Grand potential of free fermions on the quartz net at T = 1/2

The infinite quartz net has sites A, B and C in each cell (r₁,r₂,r₃). The bonds are A–B, A–B(−1,0,0), A–C(−1,0,−1), A–C(0,−1,−1), B–C, B–C(0,−1,0) and their translates, where a bare letter means cell 0. Spinless fermions hop with the one-particle matrix h, whose elements are −1 on every bond, with site energies −1 measured from the chemical potential. With Boltzmann's constant 1, bound W = −1/2 − T ln 2 − Ω, where Ω is the grand potential per site.

Bounds are rounded outwards (lower ones down, upper ones up), and the gaps between them come from the printed numbers.

Over h's eigenvalues ε, Ω = ⟨ε⟩/2 − T⟨ln 2cosh(ε/2T)⟩. So W is the mean of g(x) = (1/2) ln cosh(√x) over the spectrum of x = h². As a sum of T ln(1 + x/ν²) over Matsubara frequencies ν, g has derivatives of alternating sign. The largest absolute row sum of h is 5, so x ≤ 25.

Summing the squares in a row of hᵏ gives the diagonal of h²ᵏ.
h²: 5×1² = 5; h⁴: 5² + 4×2² + 12×1² = 53; h⁶: 13² + 4×10² + 12×3² + 6×2² + 24×1² = 725; h⁸: 53² + 4×32² + 4×18² + 4×17² + 4×16² + 6×8² + 2×6² + 24×4² + 12×3² + 10×2² + 28×1² = 11397.

For k = 0, 1, …, the moments mₖ = ⟨xᵏ⟩ begin 1, 5, 53, 725, 11397, 197725, 3683477, 72193273. The means of (25 − x)xᵏ begin 20, 72, 600, 6728, 87200, 1259648.

A Gauss, Radau or Lobatto rule replaces the spectrum by a few weighted nodes with the same moments up to order K, fixing none, one or both ends of x's range as nodes. The others are the roots of a polynomial that is orthogonal under the weight which vanishes at those ends. The rule integrates a Hermite interpolant of g, whose remainder has one sign, so rules with a node at 0 give lower bounds and the others upper bounds.
K = 1: Lobatto gives (4/5) g(0) + (1/5) g(25), so W ≥ 0.430.
   Gauss gives g(5), so W ≤ 0.778.
K = 2: Radau gives (28/53) g(0) + (25/53) g(53/5), so W ≥ 0.604.
   Radau gives (100/107) g(18/5) + (7/107) g(25) ≈ 0.573 + 0.141, so W ≤ 0.714.
K = 3: Lobatto gives (284/625) g(0) + (324/625) g(25/3) + (17/625) g(25) ≈ 0 + 0.56939 + 0.05857, so W ≥ 0.627.
   Gauss, from the roots of 7x² − 115x + 204, gives 0.7596 g(2.023) + 0.2404 g(14.41) ≈ 0.2984 + 0.3730, so W ≤ 0.672.
K = 4: Radau, from the roots of 51x² − 1160x + 4901, gives 0.3681 g(0) + 0.5056 g(5.607) + 0.1263 g(17.14) ≈ 0 + 0.4256 + 0.2177, so W ≥ 0.643.
   Radau, from the roots of 213x² − 2855x + 3888, gives 0.68228 g(1.5384) + 0.303981 g(11.8654) + 0.01374 g(25) ≈ 0.2141 + 0.4184 + 0.0296, so W ≤ 0.663.
K = 5: Lobatto, from the roots of 1944x² − 35025x + 110219, gives 0.3081 g(0) + 0.48095 g(4.0632) + 0.2017 g(13.95) + 0.009268 g(25) ≈ 0 + 0.32228 + 0.30683 + 0.01996, so W ≥ 0.6490.
   Gauss, from the roots of 82x³ − 2515x² + 18557x − 18940, gives 0.61590 g(1.2118) + 0.328805 g(9.59620) + 0.055299 g(19.863) ≈ 0.15785 + 0.39566 + 0.10407, so W ≤ 0.6576.
K = 6: Radau, from the roots of 104170x³ − 3588256x² + 32519505x − 61854731, gives 0.2249 g(0) + 0.4659 g(2.583) + 0.270038 g(11.0384) + 0.039173 g(20.825) ≈ 0 + 0.22210 + 0.35518 + 0.07581, so W ≥ 0.6530.
   Radau, from the roots of 212245x³ − 5688436x² + 37023930x − 34032286, gives 0.58726 g(1.096) + 0.32016 g(8.502) + 0.087251 g(17.20) + 0.0053291 g(25) ≈ 0.1380 + 0.3563 + 0.1507 + 0.0115, so W ≤ 0.6565.

Gaps are relative to the last row's midpoint, W ≈ 0.655, and some odd K are skipped.
K | W ≥ | W ≤ | gap/W
6 | 0.6530 | 0.6565 | 0.53%
7 | 0.6542 | 0.6559 | 0.26%
8 | 0.65483 | 0.65557 | 0.11%
10 | 0.65512 | 0.65530 | 0.027%
12 | 0.655200 | 0.655243 | 0.0066%
14 | 0.655215 | 0.655227 | 0.0018%
These rules and 14 exact moments took 0.3 s. The high-temperature series begins 5/4 − 53/24 + 145/18 − 64583/1680 ≈ −31.35, with growing terms. Over a range of T, K = 8 gives:
T | W ≥ | W ≤
2 | 0.284111 | 0.284112
1 | 0.470237 | 0.470244
1/2 | 0.65483 | 0.65557
1/4 | 0.7871 | 0.7943
1/8 | 0.861 | 0.879

The derivatives of ½√x tanh(√x/2T) and of √x alternate too. At K = 14, the first gives the energy −1.392616 ≤ ⟨H − μN⟩ ≤ −1.392516 per site, hence for the entropy s = (⟨H − μN⟩ − Ω)/T, 0.21834 ≤ s ≤ 0.21857. The second gives −1.4606 ≤ Ω ≤ −1.4521 at T = 0.